The terms of spin 1/2 of g¹³ with Coulomb repulsion on a sphere: a test of Hund's first rule by pair counting

13 electrons occupy the 18 states of one l = 4 shell, without spin–orbit coupling. With n_λ the number of pairs of orbital angular momentum λ,
H = 100 n₀ + 17 n₁ + 20 n₂ − 7 n₃ − n₄ − 17 n₅ − 6 n₆ − 18 n₇ + 20 n₈,
scaled and rounded from Coulomb repulsion on a sphere's surface, less its monopole part. Bound E, the lowest of the 136 terms of spin 1/2, and compare it with the term that Hund's rules pick.

Bounds are rounded outwards (lower ones down, upper ones up), the certificate's collected terms down, and the distance to Hund's term up. Gaps and percentages come from the printed numbers.

Hund's term ⁶N occurs once and contains the determinant with m = 4, …, −4 up and m = 4, 3, 2, 1 down. That has n₀ = 4/9, n₁ = 13/3, n₂ = 20/9, n₃ ≈ 10.62, n₄ = 4, n₅ ≈ 17.57, n₆ = 52/9, n₇ ≈ 25.48 and n₈ = 68/9, so, from the unrounded numbers, E(⁶N) ≈ −556.65. Likewise m = 4, 3, 2, 1, 0, −1, −2 up and m = 4, 3, 2, 1, 0, −1 down is a ²V state with n₀ = 4/9, n₁ = 4, n₂ = 20/9, n₃ = 28/3, n₄ = 4, n₅ ≈ 15.71, n₆ = 119/18, n₇ = 649/26 and n₈ = 193/18, so, from the unrounded numbers, E ≤ −453.9.

Minimizing ⟨H⟩ over mean n_λ ≥ 0, under conditions that every state obeys, bounds E from below. Of the 78 pairs, spin 1/2 makes Y = n₁ + n₃ + n₅ + n₇ = S(S + 1)/2 + 3·13·11/8 = 54 triplets. So E ≥ −1116.0, at n₆ = 24 and n₇ = 54. The squares of the charge and spin multipoles of rank k ≤ 8 can't be negative: G_k = 13 + 2 Σ R_k n_λ ≥ 0 and G′_k = 39 + 2 (Σ_(λ odd) − 3 Σ_(λ even)) R_k n_λ ≥ 0, with the 6j symbol R_k = 9(−1)^λ{4 4 λ; 4 4 k}. The five holes form pairs too. In a channel of w = 2λ + 1 (singlet) or 3(2λ + 1) (triplet) states, reordering the operators counts h_λ = n_λ + w(1 − 2·13/18) ≥ 0 of them, so n₀ ≥ 4/9, n₁ ≥ 4, n₂ ≥ 20/9, n₃ ≥ 28/3, n₄ ≥ 4, n₅ ≥ 44/3, n₆ ≥ 52/9, n₇ ≥ 20 and n₈ ≥ 68/9. With v particles unpaired (the seniority), the quasi-spin Casimir gives n₀ = (13 − v)(7 − v)/36. The levels divide into 1 with v = 1, 19 with v = 3 and 116 with v = 5, so n₀ ≤ 2.

Each step imposes the violated condition that raises the bound most. Only the closest runners-up are named, and bounds come from the unrounded minima.
1. G₂ = 13 + (1540 n₀ + 1309 n₁ + 883 n₂ + 334 n₃ − 230 n₄ − 665 n₅ − 791 n₆ − 392 n₇ + 784 n₈)/770 is −39.1 there. Imposing G₂ ≥ 0 gives E ≥ −743.4, at n₃ ≈ 22.97, n₄ = 24 and n₇ ≈ 31.03. In its place, n₈ ≥ 68/9 would give −919.6, n₁ ≥ 4 would give −976.0 and n₃ ≥ 28/3 would give −1013.4.
2. G₄ = 13 + (2002 n₀ + 1001 n₁ − 299 n₂ − 949 n₃ − 467 n₄ + 581 n₅ + 721 n₆ − 784 n₇ + 196 n₈)/1001 is −44.3 there. Imposing G₄ ≥ 0 gives E ≥ −583.6, at n₁ ≈ 2.05, n₃ ≈ 40.88, n₅ = 797/72 and n₆ = 24. In its place, n₅ ≥ 44/3 would give −668.0, G′₇ (which was −41) would give −681.1 and n₈ ≥ 68/9 would give −700.8.
3. Imposing n₀ ≥ 4/9 gives E ≥ −555.8, at n₀ = 4/9, n₁ ≈ 1.42, n₃ ≈ 41.08, n₅ ≈ 11.50 and n₆ = 212/9. In its place, n₈ ≥ 68/9 would give −563.9.
4. Imposing n₈ ≥ 68/9 gives E ≥ −535.6, at n₀ = 4/9, n₃ ≈ 29.28, n₅ ≈ 14.83, n₆ = 16, n₇ ≈ 9.89 and n₈ = 68/9. In its place, G₈ (which was −9.7) would give −541.9.
5. Imposing n₂ ≥ 20/9 gives E ≥ −528.6, at n₀ = 4/9, n₂ = 20/9, n₃ ≈ 24.56, n₅ ≈ 15.92, n₆ = 124/9, n₇ ≈ 13.51 and n₈ = 68/9. In its place, G′₁ (which was −40) would give −531.2.
6. G′₄ = 39 − (6006 n₀ − 1001 n₁ − 897 n₂ + 949 n₃ − 1401 n₄ − 581 n₅ + 2163 n₆ + 784 n₇ + 588 n₈)/1001 is −20.5 there. Imposing G′₄ ≥ 0 gives E ≥ −525.7, at n₀ = 4/9, n₂ = 20/9, n₃ ≈ 22.55, n₄ ≈ 4.32, n₅ ≈ 19.44, n₆ ≈ 9.46, n₇ ≈ 12.01 and n₈ = 68/9. In its place, n₄ ≥ 4 would give −525.9.
7. Imposing n₁ ≥ 4 gives E ≥ −523.0, at n₀ = 4/9, n₁ = 4, n₂ = 20/9, n₃ ≈ 10.67, n₄ ≈ 4.32, n₅ ≈ 12.77, n₆ ≈ 9.46, n₇ ≈ 26.56 and n₈ = 68/9. In its place, G₇ (which was −13) would give −523.7.
8. Imposing n₅ ≥ 44/3 gives E ≥ −521.4, at n₀ = 4/9, n₁ = 4, n₂ = 20/9, n₃ ≈ 9.58, n₄ ≈ 6.65, n₅ = 44/3, n₆ ≈ 7.13, n₇ ≈ 25.75 and n₈ = 68/9. In its place, G₃ (which was −3.1) would give −521.9.
Now all 26 hold. For a certificate, subtract the conditions with rounded multipliers, collect terms, and give all 78 pairs the lowest coefficient:
H ≥ H − 12.244 G₂ − 3.3036 G₄ − 64.706 h₀ − 2.6877 h₈ − 2.7471 h₂ − 2.0603 h₁ − 0.83618 h₅ + 13.378 (Y − 54)
≥ −848.856 + 4.198 n₀ + 4.199 n₁ + 4.198 n₂ + 4.198 n₃ + 4.198 n₄ + 4.198 n₅ + 4.198 n₆ + 4.198 n₇ + 4.198 n₈
≥ −848.856 + 78·4.198 ≥ −521.5. The unrounded certificate, which isn't printed, proves the stronger −521.4.

The best S = 1/2 vector in 226 determinants, with n_λ ≈ 0.44, 4.02, 2.50, 9.62, 5.03, 15.88, 7.46, 24.47, 8.56, gives E ≤ −493.5. Its excess of 28.0 over −521.5 comes from the certificate's terms (multiplier times value in the unrounded state), led by 12.244·1.14 for G₂ (50%), 3.3036·2.80 for G₄ (33%), 2.6877·1.01 for h₈ (10%), 0.83618·1.22 for h₅ (4%) and 2.7471·0.274 for h₂ (3%). The linear program (5 ms) leaves a gap of 44% of 63.2, that vector's distance to ⁶N. For O cubic in the fermion operators, O†O + OO† ≥ 0 has no three-body part. These T1 and T2 conditions (0.1 s) raise the bound to −506.1 (gap 20%).
So 50.5 ≤ E − E(⁶N) ≤ 63.2, with the lower bound from the run with T1 and T2, whose own certificate isn't printed. The terms of spin 1/2 obey Hund's first rule, as is proved from step 3 on.

Lower and upper bounds on the lowest term of each spin, measured from ⁶N:
S | how many | linear program | + T1, T2 | at most
5/2 | 12 | −16.0 | −5.7 | 0.0
3/2 | 78 | 15.5 | 29.1 | 38.7
1/2 | 136 | 35.2 | 50.5 | 63.2
The ground state has S = 5/2, and a change of spin costs at least 29.1.